Dicke model of 5 + 20 qubits with a direct dipole coupling

Qubits with Pauli matrices X, Y, Z form groups of N = 5 and 20, and Σₛ sums over group s. They couple to an untruncated mode through q = a + a† and yₛ = ΣₛXᵢ/√Nₛ. In units of a's quantum,
H = a†a + 0.125Σ₁Zᵢ + 0.25Σ₂Zᵢ + 0.5qy₁ + 0.3qy₂ + 0.1y₁y₂.
Enclose the ground energy E over all spin sectors, and ⟨q²⟩.

Bounds are rounded outwards (lower ones down, upper ones up), and product states' energies are rounded up. Gaps come from the printed numbers.

With |A|² = A†A, a†a = |a − a†|²/4 + q²/4 − 1/2, so the commuting coordinates x = (q, y₁, y₂) have the potential xᵀKx/4, with K = [1, 1, 0.6; 1, 0, 0.2; 0.6, 0.2, 0]. The qubits' splittings are Δ = 0.25, 0.5. If each group were an oscillator (Holstein–Primakoff), the squared frequencies would be the eigenvalues of diag(1, 0.25, 0.5)(K + diag(0, 0.25, 0.5)), so z³ − 1.3125z² − 0.106875z + 0.033125 = 0 and z ≈ −0.188, 0.128, 1.37. A negative root means that ⟨X⟩ = 0 is unstable at large N, so there is no estimate. A product state with ⟨X⟩ = 0.987, 0.655, and each mode in its best Gaussian state, gives E ≤ −7.1615. Ritz's method on 2976 permutation-symmetric states about ⟨X⟩ = 0 gives E ≤ −7.2000, a gain of C ≈ 0.0385.

From below, subtract |A|²/4 for one operator A on each mode and each qubit, as if the ground state were a Gaussian in x.
For a: A = (a − a†) + 0.972q + 1.121y₁ + 0.468y₂. Its commutator leaves (0.972 − 1)/2 = −0.014.
For a qubit of group 1: A = −icY + 1.234(X − y₁/√5) + (0.064q + 0.201y₁ − 0.057y₂)/√5. Its own X has the weight 1.234 + (0.201 − 1.234)/5 = 1.0274, so c = 0.25/1.0274 ≈ 0.24333 makes the commutator supply 0.125Z. In the sum over the group, Σ(X − y/√N)² = N − y² and its cross terms cancel, so the group costs 5(c² + 1.234²)/4 ≤ 1.9775.
For a qubit of group 2: A = −icY + 0.817(X − y₂/√20) + (0.221q − 0.472y₁ + 0.665y₂)/√20. Its own X has the weight 0.817 + (0.665 − 0.817)/20 = 0.8094, so c = 0.5/0.8094 ≈ 0.61774, and the cost is 20(c² + 0.817²)/4 ≤ 5.2455.
Let W's rows be the linear forms in x that end each A. What is left of K is
K + diag(0, 1.234², 0.817²) − WᵀW = [0.002279, 0.001836, 0.001787; 0.001836, 0.00293, 0.000709; 0.001787, 0.000709, 0.002991].
That is positive semidefinite, with the nonzero pivots 0.0023, 0.0015, 0.0012, so E ≥ −0.014 − 1.9775 − 5.2455 = −7.237.

With more digits, and with parts of W left out:
restriction | lower bound | gap/C | time
no x in the mode's A (adiabatic) | −7.662 | 12 | 10 ms
W diagonal | −7.868 | 17 | 10 ms
no q in the qubits' A | −7.251 | 1.3 | 10 ms
no y in the mode's A | −7.647 | 12 | 10 ms
no restriction | −7.2333 | 0.86 | 10 ms

Re-optimized squares give H + 0.01q² ≥ −7.0775 and H − 0.01q² ≥ −7.4079. Subtracting E ≤ −7.2 and dividing shows 12.25 ≤ ⟨q²⟩ ≤ 20.79 in the ground state, where a's vacuum has 1.

With one thing changed, and C taken afresh in each row:
change | product state's ⟨X⟩ | its energy | oscillator estimate | E | gap/C
mode–qubit couplings × 0.25 | 0, 0 | −5.62500 | −5.65483 | [−5.65375, −5.65359] | 0.0056
× 0.5 | 0.217, −0.013 | −5.6251 | unstable | [−5.7125, −5.7105] | 0.023
× 0.75 | 0.916, 0.204 | −5.906 | unstable | [−6.002, −5.970] | 0.50
× 1.5 | 0.998, 0.936 | −13.520 | unstable | [−13.557, −13.531] | 2.4
× 2 | 1, 0.981 | −23.690 | unstable | [−23.720, −23.703] | 1.3
each N × 4 | 0.987, 0.655 | −28.646 | unstable | [−28.714, −28.683] | 0.84
each N × 20 | 0.987, 0.655 | −143.230 | unstable | [−143.297, −143.268] | 0.76